He⁺ in a slab of width 1.15: a lower bound from the local energy, built term by term

An electron moves at distance r from a nucleus of charge 2 fixed at the origin. A hard wall confines it to −0.15 ≤ z ≤ 1. E is the ground-state energy. In atomic units
  H = −∇²/2 + V, with V = −2/r.
A large variational calculation gives E ≈ 1.57872 (computed). The task is to prove a lower bound without a basis set.

The configurations are |z| ≤ r with −0.15 ≤ z ≤ 1. The lowest state is unique and has no nodes, so it is a function of r and z. With Δ = ∇²,
  |∇r|² = 1, |∇z|² = 1, ∇r·∇z = z/r, Δr = 2/r, Δz = 0.

The local energy of φ = exp(−S) is
  W = Hφ/φ = V + ΔS/2 − |∇S|²/2.
For any state ψ of this form, integration by parts gives ⟨ψ|H − W|ψ⟩ = ∫|∇ψ − ψ∇φ/φ|²/2 ≥ 0, so E ≥ inf W (Barta's inequality). Here S must be finite inside the region. It may have cusps, but no kink across a surface, which would add a delta function to W. W is concave in the coefficients of S, so optimizing them is a convex problem with one constraint for each configuration, and only a few constraints are active. Adding a multiple of f to S changes W at the rate Δf/2 − ∇S·∇f. It can raise the best bound by at most its coefficient times the sum of these rates, weighted by the active constraints' Lagrange multipliers. Limits are for ε → 0⁺. Where W diverges, the constraint is that its leading coefficient is not negative, and the rates are those of that coefficient. The rates use the printed coefficients. Multipliers and optimized values are only computed. The multipliers add up to 1, apart from those where W diverges, and negligible ones are left out. “Proved” means that W ≥ the bound, with its denominators cleared, was verified rigorously for all configurations by Bernstein subdivision. Proved bounds are rounded down, and the gaps and their percentages come from the bounds and E as printed.

Start with S = αr + βz + γ ln(0.15 + z) + δ ln(1 − z), for which
  W = (α − 2)/r − α²/2 − δ/(2(1 − z)²) − γ/(2(0.15 + z)²) − (β − δ/(1 − z) + γ/(0.15 + z))²/2 − αz(β − δ/(1 − z) + γ/(0.15 + z))/r.
With δ = −0.7, γ = −0.6, β = −0.6 and α = 2.1, E ≥ −0.5 is proved, which leaves a gap of 2.1 to the computed E.
At the optimum, the active constraints are:
  (1) r = 1/ε + 0.3, z = 0.3 (far away, at 90° to +z): W → −α²/2 − β²/2 − 20βγ/9 + 10βδ/7 − 200γ²/81 + 200γδ/63 − 50δ²/49 − 200γ/81 − 50δ/49, multiplier 0.62
  (2) r = 0.75, z = 0.75 (along +z): multiplier 0.3
  (3) r = 0.032, z = −0.032 (along −z): multiplier 0.08
Constraint (1) lies on r = 1/ε + z, where
  W → −α²/2 − δ/(2(1 − z)²) − γ/(2(0.15 + z)²) − (β − δ/(1 − z) + γ/(0.15 + z))²/2.

Each new term comes from a scan of simple ones, with constants sized from the variational wave function. Every candidate in turn is added, with all the coefficients roughly optimized, and one is picked by how much of the gap it closes, with a penalty for a long Δf. The other candidates shown are sampled afterwards, favouring those that gain, but leaving out any that beat it or nearly tie. Pairs of the candidates shown are tried too, though some may be skipped. A pair is kept only if it looks clearly better than those tried that include the term picked and have no tiny coefficient. The search also tries dropping a term that it added earlier, or changing any constant in it. These tries are reported only when they are adopted.

Round 1. About 55 candidates are tried for a term ηf, including these:
  f = r², Δf = 6. It makes ε²W → −2η² at r = 1/ε, z = 0, so η = 0.
  f = 1/(0.5 + r + z), Δf = −2/(r(0.5 + r + z)²) + 4/(0.5 + r + z)³ + 4z/(r(0.5 + r + z)³).
  f = ln(0.5 + r + z), Δf = 4/(r(1 + 2r + 2z)²).
  f = ln(1 + r + z), Δf = 2/(r(1 + r + z)²).
With all the coefficients optimized again:
  f | rates at (1), (2), (3) | weighted sum | best η | bound
  1/(0.5 + r + z) | 0, 2.0, −130 | −9.8 | −0.26 | 0.85
  ln(0.5 + r + z) | 0, −3.5, 63 | 4.0 | 0.45 | 0.60
  ln(1 + r + z) | 0, −2.7, 31 | 1.7 | 0.89 | 0.41
Keep 1/(0.5 + r + z), so that S = αr + βz + γ ln(0.15 + z) + δ ln(1 − z) + η/(0.5 + r + z).
With η = −0.26, δ = −1, γ = −0.84, β = −0.99 and α = 1.47, E ≥ 0.83 is proved, which leaves a gap of 0.75.
At the optimum, the active constraints are:
  (1) r = 0.5, z = 0.5 (along +z): multiplier 0.67
  (2) r = 1/ε + 0.19, z = 0.19 (far away, at 90° to +z): multiplier 0.31
  (3) r = 0.07, z = −0.07 (along −z): multiplier 0.02
  (4) r = 1, z = 1 − ε (at the wall, along +z): ε²W → −δ²/2 − δ/2, multiplier 1.6
Constraint (1) lies on r = z, where
  W = (α − 2)/z − δ/(2(1 − z)²) − η/(z(0.5 + 2z)²) + 4η/(0.5 + 2z)³ − γ/(2(0.15 + z)²) − (α + β − δ/(1 − z) − 2η/(0.5 + 2z)² + γ/(0.15 + z))²/2.

Round 2. About 50 candidates are tried for a term ζf, including these:
  f = 1/(0.5 + r − z), Δf = −2/(r(0.5 + r − z)²) + 4/(0.5 + r − z)³ − 4z/(r(0.5 + r − z)³).
  f = z²/(0.3 + r²), Δf = 2/(0.3 + r²) − 14z²/(0.3 + r²)² + 8r²z²/(0.3 + r²)³.
  f = r². It makes ε²W → −2ζ² at r = 1/ε, z = 0, so ζ = 0.
  f = rz, Δf = 4z/r. It makes ε²W → −ζ²/2 at r = 1/ε, z = 0, so ζ = 0.
  f = ln(0.5 + r² − z²), Δf = 8/(1 + 2r² − 2z²)².
  f = z/(2 + r), Δf = 2z/(2 + r)³ − 4z/(r(2 + r)²).
With all the coefficients optimized again:
  f | rates at (1), (2), (3), (4) | weighted sum | best ζ | bound
  1/(0.5 + r − z) | −8, 0, 39, 0 | −4.6 | −0.047 | 0.98
  z²/(0.3 + r²) | −3.9, 0, −2.5, 0 | −2.7 | −0.13 | 1.04
  ln(0.5 + r² − z²) | 4, 0, 4, 0 | 2.8 | 0.14 | 1.08
  z/(2 + r) | −0.74, 0, 6.1, 0 | −0.37 | −1.7 | 1.00
Keep ln(0.5 + r² − z²), so that S = αr + βz + γ ln(0.15 + z) + δ ln(1 − z) + η/(0.5 + r + z) + ζ ln(0.5 + r² − z²).
With ζ = 0.14, η = −0.3, δ = −1, γ = −0.9, β = −0.74 and α = 1.3, E ≥ 1.06 is proved, which leaves a gap of 0.52.
At the optimum, the active constraints are:
  (1) r = 0.78, z = 0.34 (at 64° to +z): multiplier 0.63
  (2) r = 0.61, z = 0.52 (at 32° to +z): multiplier 0.35
  (3) r = 0.09, z = −0.09 (along −z): multiplier 0.02
  (4) r = 1, z = 1 − ε (at the wall, along +z): ε²W → −δ²/2 − δ/2, multiplier 2.1
Constraint (3) lies on r = −z, where
  W = −(α − 4η − 2)/z + 4ζ − δ/(2(1 − z)²) − γ/(2(0.15 + z)²) − (α − β + δ/(1 − z) − γ/(0.15 + z))²/2.

Round 3. Try other constants in the term 1/(0.5 + r + z), written as 1/(k + r + z):
  k = 0.1: 1.22
  k = 0.2: 1.27
  k = 1: 0.88
  k = 3: 0.60
Keep k = 0.2, so that S = αr + βz + γ ln(0.15 + z) + δ ln(1 − z) + η/(0.2 + r + z) + ζ ln(0.5 + r² − z²).
With ζ = 0.13, η = −0.07, δ = −1, γ = −0.947, β = −0.61 and α = 1.32, E ≥ 1.26 is proved, which leaves a gap of 0.32.
At the optimum, the active constraints are:
  (1) r = 0.77, z = 0.33 (at 65° to +z): multiplier 0.714
  (2) r = 0.63, z = 0.57 (at 25° to +z): multiplier 0.28
  (3) r = 0.11, z = −0.11 (along −z): multiplier 0.006
  (4) r = 1, z = 1 − ε (at the wall, along +z): ε²W → −δ²/2 − δ/2, multiplier 2.2

Round 4. About 50 candidates are tried for a term κf, including these:
  f = ln(3 + r + z), Δf = 6/(r(3 + r + z)²).
  f = z/(2 + r).
  f = z²/(2 + r)², Δf = 2/(2 + r)² − 12z²/(r(2 + r)³) + 6z²/(2 + r)⁴.
  f = z⁴/(1 + r)², Δf = 12z²/(1 + r)² − 20z⁴/(r(1 + r)³) + 6z⁴/(1 + r)⁴.
  f = ln(0.5 + z²), Δf = 2/(0.5 + z²) − 4z²/(0.5 + z²)².
  f = z⁴/(2 + r)², Δf = 12z²/(2 + r)² − 20z⁴/(r(2 + r)³) + 6z⁴/(2 + r)⁴.
With all the coefficients optimized again:
  f | rates at (1), (2), (3), (4) | weighted sum | best κ | bound
  ln(3 + r + z) | 0.082, −0.55, 3.0, 0 | −0.077 | −1.1 | 1.31
  z/(2 + r) | 0.118, −0.714, 11.5, 0 | −0.047 | −0.71 | 1.29
  z²/(2 + r)² | 0.15, −0.21, −1.0, 0 | 0.042 | 0.89 | 1.29
  z⁴/(1 + r)² | 0.21, 0.016, −0.052, 0 | 0.15 | 0.067 | 1.28
  ln(0.5 + z²) | 1.6, −2.0, −8.8, 0 | 0.53 | 0.15 | 1.33
  z⁴/(2 + r)² | 0.088, 0.039, −0.014, 0 | 0.074 | 0.15 | 1.28
Keep ln(0.5 + z²), so that S = αr + βz + γ ln(0.15 + z) + δ ln(1 − z) + η/(0.2 + r + z) + ζ ln(0.5 + r² − z²) + κ ln(0.5 + z²).
With κ = 0.15, ζ = 0.17, η = −0.08, δ = −1, γ = −0.93, β = −0.83 and α = 1.3, E ≥ 1.31 is proved, which leaves a gap of 0.27.
At the optimum, the active constraints are:
  (1) r = 0.71, z = 0.53 (at 42° to +z): multiplier 0.7052
  (2) r = 0.88, z = 0.14 (at 81° to +z): multiplier 0.27
  (3) r = 0.12, z = 0.12 (along +z): multiplier 0.02
  (4) r = 0.11, z = −0.11 (along −z): multiplier 0.004
  (5) r = 0.2, z = 0.024 (at 83° to +z): multiplier 0.0008
  (6) r = 1, z = 1 − ε (at the wall, along +z): ε²W → −δ²/2 − δ/2, multiplier 2

Round 5. About 50 candidates are tried for a term νf, including these:
  f = z²/(1 + r²), Δf = 2/(1 + r²) − 14z²/(1 + r²)² + 8r²z²/(1 + r²)³.
  f = r². It makes ε²W → −2ν² at r = 1/ε, z = 0, so ν = 0.
  f = z⁴, Δf = 12z².
  f = ln(0.3 + r²), Δf = 6/(0.3 + r²) − 4r²/(0.3 + r²)².
  f = r²/(2 + r), Δf = 6/(2 + r) − 6r/(2 + r)² + 2r²/(2 + r)³.
  f = z³/r², Δf = 6z/r² − 10z³/r⁴.
  f = z/(2 + r²), Δf = 8r²z/(2 + r²)³ − 10z/(2 + r²)².
With all the coefficients optimized again:
  f | rates at (1), (2), (3), (4), (5), (6) | weighted sum | best ν | bound
  z²/(1 + r²) | −0.58, 0.94, 1.1, −4.4, 1.2, 0 | −0.15 | −0.36 | 1.346
  z⁴ | 0.99, 0.15, 0.093, −0.058, 0.0037, 0 | 0.74 | 0.033 | 1.346
  ln(0.3 + r²) | −0.68, −0.43, 10, −7.9, 6.6, 0 | −0.42 | −0.15 | 1.355
  r²/(2 + r) | 0.11, 0.16, 1.4, −1.1, 1.0, 0 | 0.15 | 0.16 | 1.339
  z³/r² | −0.39, 0.72, −16, 43, 2.0, 0 | −0.23 | no gain (meaning under about 1% of what is left to gain)
  z/(2 + r²) | −0.63, 0.88, 0.31, 12, 2.2, 0 | −0.15 | −0.32 | 1.361
Keep z/(2 + r²), so that S = αr + βz + γ ln(0.15 + z) + δ ln(1 − z) + η/(0.2 + r + z) + ζ ln(0.5 + r² − z²) + κ ln(0.5 + z²) + νz/(2 + r²).
With ν = −0.3, κ = 0.13, ζ = 0.16, η = −0.093, δ = −1, γ = −0.944, β = −0.677 and α = 1.289, E ≥ 1.35 is proved, which leaves a gap of 0.23.
At the optimum, the active constraints are:
  (1) r = 0.78, z = 0.5 (at 50° to +z): multiplier 0.495
  (2) r = 0.74, z = 0.14 (at 79° to +z): multiplier 0.34
  (3) r = 0.83, z = 0.83 (along +z): multiplier 0.1
  (4) r = 0.13, z = 0.13 (along +z): multiplier 0.06
  (5) r = 0.11, z = −0.11 (along −z): multiplier 0.004
  (6) r = 0.23, z = 0.03 (at 83° to +z): multiplier 0.001

Round 6. About 50 candidates are tried for a term τf, including these:
  f = 1/(0.1 + r − z), Δf = −2/(r(0.1 + r − z)²) + 4/(0.1 + r − z)³ − 4z/(r(0.1 + r − z)³).
  f = z⁴/(0.3 + r)², Δf = 12z²/(0.3 + r)² − 20z⁴/(r(0.3 + r)³) + 6z⁴/(0.3 + r)⁴.
  f = ln(0.05 + z²), Δf = 2/(0.05 + z²) − 4z²/(0.05 + z²)².
  f = z/(1 + r²), Δf = 8r²z/(1 + r²)³ − 10z/(1 + r²)².
  f = z³/r².
  f = r². It makes ε²W → −2τ² at r = 1/ε, z = 0, so τ = 0.
With all the coefficients optimized again:
  f | rates at (1), (2), (3), (4), (5), (6) | weighted sum | best τ | bound
  1/(0.1 + r − z) | 8.9, 9.2, −120, −770, 520, 79 | −49 | −0.00013 | 1.364
  z⁴/(0.3 + r)² | 0.58, 0.13, −6.3, 0.33, −0.43, 0.021 | −0.28 | −0.040 | 1.365
  ln(0.05 + z²) | −5.0, 16, −14, 11, −78, 24 | 1.9 | 0.0033 | 1.365
  z/(1 + r²) | −0.74, 1.5, −1.6, 0.15, 25, 4.0 | 0.097 | 1.2 | 1.438
  z³/r² | 0.53, 1.0, −8.1, −15, 43, 1.9 | −0.93 | no gain
Keep z/(1 + r²), so that S = αr + βz + γ ln(0.15 + z) + δ ln(1 − z) + η/(0.2 + r + z) + ζ ln(0.5 + r² − z²) + κ ln(0.5 + z²) + νz/(2 + r²) + τz/(1 + r²).
With τ = 1.2, ν = −3.4, κ = 0.18, ζ = 0.19, η = −0.08, δ = −0.982, γ = −0.939, β = −0.234 and α = 1.306, E ≥ 1.434 is proved, which leaves a gap of 0.14.

So far, S = 1.306r − 0.234z − 0.939 ln(0.15 + z) − 0.982 ln(1 − z) − 0.08/(0.2 + r + z) + 0.19 ln(0.5 + r² − z²) + 0.18 ln(0.5 + z²) − 3.4z/(2 + r²) + 1.2z/(1 + r²)
gives E ≥ 1.434. The gap is 7.0% of the first one. Optimized, all the terms give 1.438, and leaving out one that was added earlier would give:
  without 1/(0.2 + r + z): 0.23
  without ln(0.5 + r² − z²): 1.24
  without ln(0.5 + z²): 1.36
  without z/(2 + r²): 1.35

The search went further. Those steps are left out, as each gained little or was not proved, but they did lead to a better bound. The best one proved is E ≥ 1.443, which leaves a gap of 0.14, and comes from
  S = 1.251r − 0.161z − 0.947 ln(0.15 + z) − 0.985 ln(1 − z) − 0.09/(0.2 + r + z) + 0.2 ln(0.5 + r² − z²) + 0.17 ln(0.5 + z²) − 3.5z/(2 + r²) + 1.2z/(1 + r²) − 0.01z/(0.3 + r)².